Levels of a Cornell potential with a softened coupling for bottomonium, bounded by its classical partition function

In the continuum in three dimensions, H = −0.2∇² + V(r), in GeV and GeV⁻¹, for two quarks of mass 5, with V(r) = −0.6(1 − e^(−r))/r + 0.16r. Bound the lowest level E for ℓ = 0, 1, 2, 5, 6, 8 and 10, from integrals of the Boltzmann factor e^(−tV). Errors, in brackets, are relative to the kinetic energy.

Bounds are rounded outwards (lower ones down, upper ones up). Errors come from the printed numbers, unless stated otherwise.

Dividing out r^ℓ makes each of these levels a ground state in D = 3 + 2ℓ dimensions. There the classical partition function is Z = cJ/(0.2t)^(D/2), with J = ∫r^(D−1) e^(−tV) dr and c = 2^(1−D)/Γ(D/2). Golden–Thompson gives e^(−tE) ≤ Z for every t (Symanzik's bound). One can instead bound the kinetic energy by the density's entropy (log-Sobolev), and then use Gibbs' variational principle. That raises the bound to E ≥ (D ln(e/2) − ln Z)/t, which is exact for an oscillator. For comparison, Hardy's inequality gives E ≥ min[V + 0.05(D − 2)²/r²]. From above, ψ = e^(−tV/2) has the energy ⟨V⟩ + 0.05t²⟨V′²⟩, where V′ = 0.16 + 0.6(1 − e^(−r))/r² − 0.6e^(−r)/r. Integrals are enclosed in interval arithmetic, and errors are measured from the middle of a validated node count's interval.

For ℓ = 0, D = 3, c = 1/(2√π) and 0.0803 < E < 0.0804, with a kinetic energy near 0.192.
- Hardy's inequality gives the minimum of V + 0.05/r², at r ≈ 0.65, so E ≥ −0.219 (156%).
- Symanzik, at t = 9.4: J ≈ 13.84 and ln Z ≈ 0.415, so E ≥ −0.045 (65%).
- Log-Sobolev, at t = 8: J ≈ 10.974, so tE is at least about 0.9206 − 0.4250, and E ≥ 0.061 (10%). Numerically, Gibbs' step causes 84% of the unrounded error.
- The trial state, at t = 7.1: ⟨V⟩ ≈ −0.0517 and ⟨V′²⟩ ≈ 0.0872116, so E ≤ 0.169 (46%).

The log-Sobolev bound in the other sectors:
ℓ | c | t | J | ln Z | lower
1 | 1/(12√π) | 10 | 24.769 | −1.5805 | 0.311 (6.9%)
2 | 1/(120√π) | 12 | 84.467 | −3.9876 | 0.511 (5.1%)
5 | 1/(665280√π) | 15.6 | 26296.3 | −11.19906 | 0.9735 (2.3%)
6 | 1/(17297280√π) | 16.6 | 281391 | −13.69066 | 1.1020 (1.8%)
8 | 1/(17643225600√π) | 18.4 | 5.26109×10⁷ | −18.76522 | 1.3367 (1.3%)
10 | 1/(28158588057600√π) | 20 | 1.66875×10¹⁰ | −23.94570 | 1.5501 (1.0%)

The other two lower bounds, the trial state's upper bound, and the true level with its uncertified kinetic energy:
ℓ | Hardy | Symanzik | trial state | E between | ⟨T⟩
1 | 0.129 (79%) | 0.169 (63%) | 0.405 (30%) | 0.3284 and 0.3285 | 0.253
2 | 0.367 (53%) | 0.341 (62%) | 0.591 (21%) | 0.5263 and 0.5264 | 0.301
5 | 0.870 (27%) | 0.737 (59%) | 1.022 (9.3%) | 0.98303 and 0.98304 | 0.417
6 | 1.005 (23%) | 0.846 (58%) | 1.144 (7.4%) | 1.11033 and 1.11034 | 0.452
8 | 1.248 (18%) | 1.045 (58%) | 1.370 (5.1%) | 1.34346 and 1.34347 | 0.517
10 | 1.468 (15%) | 1.224 (57%) | 1.578 (3.8%) | 1.55595 and 1.55596 | 0.580

Hardy beats Symanzik for ℓ = 2, 5, 6, 8 and 10, but never beats log-Sobolev here.